Casimir bounds for Cu₁₄ as a 14-site fragment of the face-centred cubic lattice

All 14 sites are Cu²⁺ (s = 1/2). H = Σ J Sᵢ·Sⱼ over 32 bonds (model values, cm⁻¹):
J = 30 on 1–2, 1–5, 1–6, 1–8, 2–3, 2–6, 2–7, 2–8, 2–9, 3–7, 3–9, 3–10, 4–5, 5–6, 5–12, 6–7, 6–8, 6–12, 6–13, 7–9, 7–13, 7–14, 8–9, 8–12, 8–13, 9–10, 9–13, 9–14, 10–11, 10–14, 12–13, 13–14
Bound E₀, the lowest of its 16,384 energies, by splitting H into solvable pieces.

Bounds are rounded outwards (lower ones down, upper ones up). Gaps, the slack and its shares come from the printed numbers.

If H is a sum of pieces, E₀ is at least the sum of their lowest eigenvalues. S(A) sums the spins on the sites A, so S(A)² = Σ s(s+1) + 2Σ Sᵢ·Sⱼ. Two such spins of sizes a and b, coupled to c (written a ⊗ b → c), have S(A)·S(B) = [c(c+1) − a(a+1) − b(b+1)]/2. Images are under the 4 symmetries generated by (1 3)(4 11)(5 10)(6 9)(7 8)(12 14) and (1 12)(2 13)(3 14).

Minimizing each bond, E₀ ≥ −32×30×(1/2)×(1/2 + 1) = −720. That would need S₆·S(1,2,5,7,8,12,13) = −7×0.75 = −5.25, below its minimum −2.25.

A star is a site with some of its neighbours. A linear program shares the couplings among stars:
  15 S₂·S(1,3,6,7,8,9) ≥ −15×(1/2)×(3 + 1) = −30; likewise S₁₃·S(6,7,8,9,12,14)
  15 S₆·S(1,2,7,8,12,13) ≥ −15×(1/2)×(3 + 1) = −30; likewise S₉·S(2,3,7,8,13,14)
  15 S₇·S(2,3,6,9,13,14) ≥ −15×(1/2)×(3 + 1) = −30; likewise S₈·S(1,2,6,9,12,13)
  30 S₅·S(1,4,6,12) ≥ −30×(1/2)×(2 + 1) = −45; likewise S₁₀·S(3,9,11,14)
  15 S₁·S(2,6,8) ≥ −15×(1/2)×(3/2 + 1) = −18.75; likewise S₃·S(2,7,9), S₁₂·S(6,8,13) and S₁₄·S(7,9,13)
Pairs in several pieces get their full J: 2×15 = 30 on 1–2, 1–6, 1–8, 2–6, 2–7, 6–7, 6–8 (and pairs equivalent by symmetry). So E₀ ≥ −2×30 − 2×30 − 2×30 − 2×45 − 4×18.75 = −345. No weights do better: ⟨Sᵢ·Sⱼ⟩ = −0.5 on 1–2, 6–7; −0.25 on 1–5, 2–6, 2–7, 5–6, 6–8; −0.375 on 1–6, 1–8; −0.75 on 4–5 (and images) obeys all such inequalities at this energy. But it makes S(1,2,6,8)² = 3 + 2×(−0.5 − 2×0.375 − 3×0.25) = −1, below its minimum 0.

Adding triangles and tetrahedra:
  30 S₅·S(1,4,6,12) ≥ −30×(1/2)×(2 + 1) = −45; likewise S₁₀·S(3,9,11,14)
  7.5 S(1,2,6)² ≥ 7.5×(1/2)×(3/2) = 5.625; likewise S(2,3,9)², S(6,12,13)² and S(9,13,14)²
  7.5 S(1,2,8)² ≥ 7.5×(1/2)×(3/2) = 5.625; likewise S(2,3,7)², S(7,13,14)² and S(8,12,13)²
  7.5 S(1,6,8)² ≥ 7.5×(1/2)×(3/2) = 5.625; likewise S(3,7,9)², S(6,8,12)² and S(7,9,14)²
  7.5 S(2,6,7)² ≥ 7.5×(1/2)×(3/2) = 5.625; likewise S(2,8,9)², S(6,7,13)² and S(8,9,13)²
Pairs in several pieces get their full J: 2×15 = 30 on 1–2, 1–6, 1–8, 2–6, 2–7, 6–7, 6–8 (and pairs equivalent by symmetry). Subtract the squares' s(s+1) terms, 360×0.75 = 270. So E₀ ≥ −2×45 + 4×5.625 + 4×5.625 + 4×5.625 + 4×5.625 − 270 = −270. Bicliques such as S(2,13)·S(6,7,8,9) gain nothing.

S(A)², S(B)² and S(A)·S(B) commute, so mixed pieces are solvable too, bonded or not:
  30 S₆·S(1,2,7,8,12,13) + 3.75 S(1,2,7,8,12,13)² is least at 1/2 ⊗ 2 → 3/2: 30×(−1.5) + 3.75×6 = −22.5 [2 images]
  −7.5 S(1,2,8)·S(7,13,14) + 11.25 S(1,2,8)² + 11.25 S(7,13,14)² is least at 1/2 ⊗ 1/2 → 1: −7.5×0.25 + 11.25×0.75 + 11.25×0.75 = 15 [2 images]
  30 S₅·S(1,4,6,12) ≥ −30×(1/2)×(2 + 1) = −45; likewise S₁₀·S(3,9,11,14)
  −7.5 S₁·S₁₂ ≥ −7.5×(1/2)×(1/2) = −1.875; likewise S₃·S₁₄
  7.5 S₁·S₁₄ ≥ −7.5×(1/2)×(1/2 + 1) = −5.625; likewise S₃·S₁₂
Pairs in several pieces get their full J: 22.5 + 7.5 = 30 on 1–2, 1–8; 7.5 − 7.5 = 0 on 1–7, 1–12, 1–13, 1–14; 22.5 + 2×7.5 − 7.5 = 30 on 2–7; 2×7.5 − 2×7.5 = 0 on 2–13, 7–8 (and pairs equivalent by symmetry). Subtract the squares' s(s+1) terms, 180×0.75 = 135. So E₀ ≥ −2×22.5 + 2×15 − 2×45 − 2×1.875 − 2×5.625 − 135 = −255.

Any state's mean energy bounds E₀ from above. A collinear state with 2, 5, 7, 8, 10, 13 down frustrates 1–6, 2–7, 2–8, 3–9, 6–12, 7–13, 8–13, 9–14 and gives −24×7.5 + 8×7.5 = −120. In a coupled state Sᵢ acts as gᵢS(A) (projection theorem), with g = 1 at first. Joining A to B adds the energy K times the product S(A)·S(B), where K = Σ J gᵢgⱼ over the bonds between them:
  Align S(1,12) to 1: g = 1/2.
  Align S(2,13) to 1: g = 1/2.
  Align S(3,14) to 1: g = 1/2.
  Align S(6,9) to 1: g = 1/2.
  S(3,14) with S₇, 1 ⊗ 1/2 → 1/2: product (0.75 − 2 − 0.75)/2 = −1, K = 2×30×(1/2) = 30, energy −30; g scales by (2 − 1)/0.75 = 4/3 and −1/3.
  S(3,7,14) with S₁₁, 1/2 ⊗ 1/2 → 1: product (2 − 0.75 − 0.75)/2 = 0.25, K = 0, energy 0; g scales by 1/2 and 1/2.
  S(1,12) with S₈, 1 ⊗ 1/2 → 1/2: product (0.75 − 2 − 0.75)/2 = −1, K = 2×30×(1/2) = 30, energy −30; g scales by (2 − 1)/0.75 = 4/3 and −1/3.
  S(1,8,12) with S₄, 1/2 ⊗ 1/2 → 1: product (2 − 0.75 − 0.75)/2 = 0.25, K = 0, energy 0; g scales by 1/2 and 1/2.
  S(1,4,8,12) with S₅, 1 ⊗ 1/2 → 1/2: product (0.75 − 2 − 0.75)/2 = −1, K = 2×30×(1/3) + 30×(1/2) = 35, energy −35; g scales by (2 − 1)/0.75 = 4/3 and −1/3.
  S(1,4,5,8,12) with S₁₀, 1/2 ⊗ 1/2 → 1: product (2 − 0.75 − 0.75)/2 = 0.25, K = 0, energy 0; g scales by 1/2 and 1/2.
  S(1,4,5,8,10,12) with S(3,7,11,14), 1 ⊗ 1 → 0: product (0 − 2 − 2)/2 = −2, K = 2×30×(1/3)×(1/2) + 30×(1/2)×(1/2) = 17.5, energy −35.
  S(2,13) with S(6,9), 1 ⊗ 1 → 0: product (0 − 2 − 2)/2 = −2, K = 4×30×(1/2)×(1/2) = 30, energy −60.
So E₀ ≤ −2×30 − 2×35 − 60 = −190, with S = 0.

method | certified E₀ | relative gap to −204.94
32 bonds | ≥ −720.00 | 251%
+ 534 stars | ≥ −345.00 | 68%
+ 28 triangles and tetrahedra | ≥ −270.00 | 32%
+ 94 bicliques | ≥ −270.00 | 32%
10 pieces as above | ≥ −255.00 | 24%
best mixed pieces found on pairs, ≤ 6 connected sites, stars or bicliques (0.6 s) | ≥ −231.96 | 13%
SDP, ⟨O†O⟩ ≥ 0 for O linear in the spins (34 moments, <0.1 s) | ≥ −360.01 | 76%
SDP, O quadratic (889 moments, 1 s) | ≥ −211.26 | 3.1%
collinear | ≤ −120.00 | 41%
coupled | ≤ −190.00 | 7.3%
diagonalization (blocks ≤ 1001, 0.7 s) | −204.95 to −204.94 | 0

Uncertified ⟨Sᵢ·Sⱼ⟩, averaged over images, in the ground state (coupled state in brackets): −0.313 (0.000) on 1–2, −0.348 (−0.333) on 1–5, 0.143 (0.000) on 1–6, −0.413 (−0.500) on 1–8, −0.355 (−0.500) on 2–6, 0.143 (0.000) on 2–7, −0.426 (−0.500) on 4–5, −0.229 (0.000) on 5–6, −0.321 (0.000) on 6–7, −0.157 (0.000) on 6–8. The last split's slack, −204.94 + 255 = 50.06, divides among its pieces by how far their means in that state (from unrounded correlations) exceed their minima:
piece | mean | minimum | share with images
−7.5 S(1,2,8)·S(7,13,14) + 11.25 S(1,2,8)² + 11.25 S(7,13,14)² | 22.3 | 15 | 29%
30 S₆·S(1,2,7,8,12,13) + 3.75 S(1,2,7,8,12,13)² | −15.8 | −22.5 | 27%
7.5 S₁·S₁₄ | 0.5 | −5.625 | 24%
30 S₅·S(1,4,6,12) | −40.5 | −45 | 18%
−7.5 S₁·S₁₂ | −1.54 | −1.875 | 1%
Rounding makes the shares total 99%.

Diagonalization finds S = 1 for the ground state, not the coupled state's 0. It puts other total spins, led by 0, above −202.29, so at least 2.65 cm⁻¹ higher.